Extended Bose–Hubbard model on the ABB chain at filling 1/2

Each site of the infinite ABB chain (the pattern A, B, B repeats) holds any number of bosons, n = b†b. An A site (1/3 of all) has 2 AB bonds, and a B site has 1 AB bond and 1 BB bond.
H = −Σ_AB K_ij − Σ_BB K_ij + 4 Σ_AB n_i n_j + 4 Σ_BB n_i n_j + Σ u_i, with K_ij = b_i†b_j + h.c. and u = 10n(n − 1), to which B sites add 12n.
Bound e, the lowest energy per site at mean density ⟨n⟩ = 1/2.

Bounds and percentage ranges are rounded outwards (lower ends down, upper ends up). Gaps and other percentages come from the printed numbers.

Anderson's bound writes H as a sum of overlapping cluster Hamiltonians h, each at least its lowest level. A chemical potential handles the density: replacing u by v = u − 10n shifts e by −5. Each h conserves N = Σ n, so small N can be diagonalized (levels at or near the minimum are rounded down, to certified floors). For the tail of large N, h is bounded by a sum of one-site floors, since ±K_ij ≤ n_i + n_j, and n_i n_j ≥ 0.
An AB bond, from A to B, has h = −K₁₂ + 4n₁n₂ + ½v₁ + ½v₂. On |0, 2⟩, |1, 1⟩, |2, 0⟩ it is [12, −√2, 0; −√2, 0, −√2; 0, −√2, 0]. For N = 0…2 the lowest levels are 0, −5.16228, −1.4903. For whole n the floor is 5n² − 11n ≥ 5n − 12 on A and 5n² − 5n ≥ 5n − 5 on B, so h ≥ 5N − 17, which is at least −2 from N = 3 on.
A BB bond has h = −K₁₂ + 4n₁n₂ + ½(v₁ + v₂). On |1, 1⟩, |2, 0⟩ (symmetrized) it is [6, −2; −2, 12]. For N = 0…2 the lowest levels are 0, −0.00001, 5.3944. For whole n the floor is 5n² − 5n ≥ 0 on each end, so h ≥ 0 for all N.
So e ≥ 5 + 2/3 × (−5.16228) + 1/3 × (−0.00001) ≥ 1.5584.

Trial states bound e from above. The best Gutzwiller product of one-site states that was found has probabilities P(0), P(1), … ≈ 0.003, 0.957, 0.040, <0.001, … with |⟨b⟩| = 0.34 on A, and 0.769, 0.231, <0.001, … with |⟨b⟩| = 0.44 on B. From its unrounded amplitudes, on-site energy 2.1286, neighbours' interaction 0.7121 and hopping −0.3237 give e ≤ 2.5170. Products of clusters of 2 sites, holding 1/2 of the AB bonds and 1/2 of the BB bonds, give 2.4285. Matrix-product states of bond dimension 2, 4, 8 and 12 give 2.3654, 2.3385, 2.3374 and 2.3370.

In the table, a cluster's bonds first have equal weights within a class, each with its share of its ends. Then each u, n, K_ij and n_i n_j gets its own weight. The chemical potential is optimized for every entry. Sectors up to the listed N are certified one by one, on symmetric states, which hold the lowest level by Perron–Frobenius. A star is all the bonds at one site. An asterisk means that the tail's floor is reached, so a higher N could do better. Gaps from the reweighted bounds to 2.3370 are relative to T = 0.454, the size of the hopping energy in the matrix-product state.
clusters | sites | N ≤ | states in the largest sector | e ≥ (equal) | e ≥ (reweighted) | gap | seconds
bonds | 2, 2 | 24 | 25 | 1.5584 | 2.2480 | 20% | 0.3
stars | 3, 3 | 5 | 21 | 1.8297 | 2.3070* | 6.6% | 0.2
4 consecutive sites | 4, 4 | 8 | 165 | 2.0585 | 2.3098 | 6.0% | 0.6
5 consecutive sites | 5, 5 | 9 | 715 | 2.0214 | 2.3126 | 5.4% | 2
6 consecutive sites | 6, 6 | 11 | 4368 | 2.1416 | 2.3135 | 5.2% | 120
7 consecutive sites | 7, 7 | 15 | 54264 | 2.2021 | 2.3244 | 2.8% | 160
8 consecutive sites | 8, 8 | 14 | 116280 | 2.1576 | 2.3271* | 2.2% | 360

For the 8 consecutive sites, leaving the weights of n, of u or of the bonds unoptimized gives 2.3244, 2.3237 or 2.3221. With all weights free, also making equivalent sites agree on every P(n) up to n = 4 is inconclusive, as that search ended with a weaker bound. Thus 2.3271 ≤ e ≤ 2.3370, and the Gutzwiller bound is too high by 39% to 42% of T.

With the hopping scaled by s, using reweighted 5 consecutive sites:
s | e ≥ | Gutzwiller e ≤ | its largest |⟨b⟩|
1/4 | 2.6103 | 2.6605 | 0.50
1/2 | 2.5288 | 2.6398 | 0.51
3/4 | 2.4281 | 2.5932 | 0.44
5/4 | 2.1858 | 2.4319 | 0.44
3/2 | 2.0496 | 2.3394 | 0.44
2 | 1.7545 | 2.1361 | 0.51
As e is concave in s, the true hopping energy at s = 1 is at least (2.0496 − 2.337)/0.5 = −0.5748 and at most (2.337 − 2.5288)/0.5 = −0.3836.